The transverse-field Ising model on a polyhedron of 6 triangles and 1 quadrilateral, at Γ = 2

With Pauli matrices on 6 sites, H = C − Γ Σ Xᵢ and C = Σ J ZᵢZⱼ over 11 bonds:
J = 1 on 1–2, 1–3, 1–4, 2–3, 2–4, 2–6, 3–4, 3–5, 4–5, 4–6, 5–6
Bound the lowest energy E₀.

Bounds are rounded outwards (lower ones down, upper ones up), and the values g(b) are rounded down before they are summed. Errors come from the printed bounds.

C is least, −5, in 4 configurations, such as {1,2,5} down, which frustrates 1–2, 3–4, 4–6. So −5 − 6×2 = −17 ≤ E₀ ≤ −12, the energy with every X = 1. Give each site half of its bonds' energy, of size at most ½Σ|J|. Xᵢ anticommutes with that, so E₀ ≥ −3×√(2² + 1.5²) − 2×√(2² + 2²) − √(2² + 2.5²) ≥ −16.359. That ignores frustration. Sharing out only 0.55C, and bounding the rest by C's minimum, E₀ ≥ −0.45×5 − 3×√(2² + 0.825²) − 2×√(2² + 1.1²) − √(2² + 1.375²) ≥ −15.733.

No off-diagonal element is positive, so E₀ ≥ min Hψ/ψ over configurations, for any ψ > 0 (Barta). Take ψ = r^(C/2) with r = 0.824. If flipping site i raises C by 2bᵢ, then Hψ/ψ = Σ g(bᵢ) with g(b) = −b/2 − 2×0.824ᵇ, which is at least −3.26 at b = 5, −2.923 at 4, −2.619 at 3, −2.358 at 2, −2.148 at 1, −2 at 0, −1.928 at −1, −1.946 at −2, −2.075 at −3, −2.339 at −4, −2.765 at −5. The worst configuration at each value of C:
C | configurations | down spins of the worst | Hψ/ψ
−5 | 4 | {1,2,5} | g(3) + 2g(2) + 3g(1) ≥ −13.779
−3 | 14 | {2,5} | g(4) + g(3) + g(1) + g(0) + 2g(−1) ≥ −13.546
−1 | 20 | {1,5} | 2g(3) + g(0) + 2g(−1) + g(−2) ≥ −13.04
1 | 12 | {4} | g(5) + 3g(−1) + 2g(−2) ≥ −12.936
3 | 6 | {2} | g(4) + 2g(−1) + g(−2) + 2g(−3) ≥ −12.875
5 | 6 | {5} | g(3) + g(−1) + g(−2) + 2g(−3) + g(−4) ≥ −12.982
11 | 2 | {} | 3g(−3) + 2g(−4) + g(−5) ≥ −13.668
So Barta's bound is E₀ ≥ −13.779.

The eigenvector certifies −13.00709 ≤ E₀ ≤ −13.00708. It has mean X ≈ 0.93, and weight ≈ 0.18 on the 4 minima of C. Optimized Barta and Rayleigh bounds, with sizes counted after symmetry, and errors from that upper end relative to the 1.00708 that it gains below −12:
  log ψ ∝ C (1 parameter): −13.765 (75%) and −12.982 (2.5%)
  a weight per bond (7 parameters): −13.466 (46%) and −12.991 (1.6%)
  + ZᵢZⱼ at distance 2 (9 parameters): −13.075 (6.7%) and −13.00673 (0.035%)
  + any function of each bᵢ (16 parameters): −13.0118 (0.47%) and −13.00706 (<0.01%)
Minimizing ⟨H⟩ subject only to ⟨O†O⟩ ≥ 0 needs no enumeration. It gives −13.055 (4.8%; 31 moments) with O spanned by 1 and single Paulis, −13.055 (4.8%; 64 moments) with bond ZZ too and −13.00709 (<0.01%; 278 moments) with all bond strings.

The two simple lower bounds at other fields, each retuned, with wC shared out among the sites and the rest bounded by C's minimum:
Γ | w | anticommutation ≥ | r | Barta ≥ | E₀ ≤
0.25 | 0.05 | −6.36 | 0.54 | −5.60 | −5.19
1 | 0.25 | −10.37 | 0.73 | −8.65 | −7.72
3 | 0.8 | −21.10 | 0.869 | −19.33 | −18.72
10 | 1 | −61.04 | 0.9536 | −60.47 | −60.25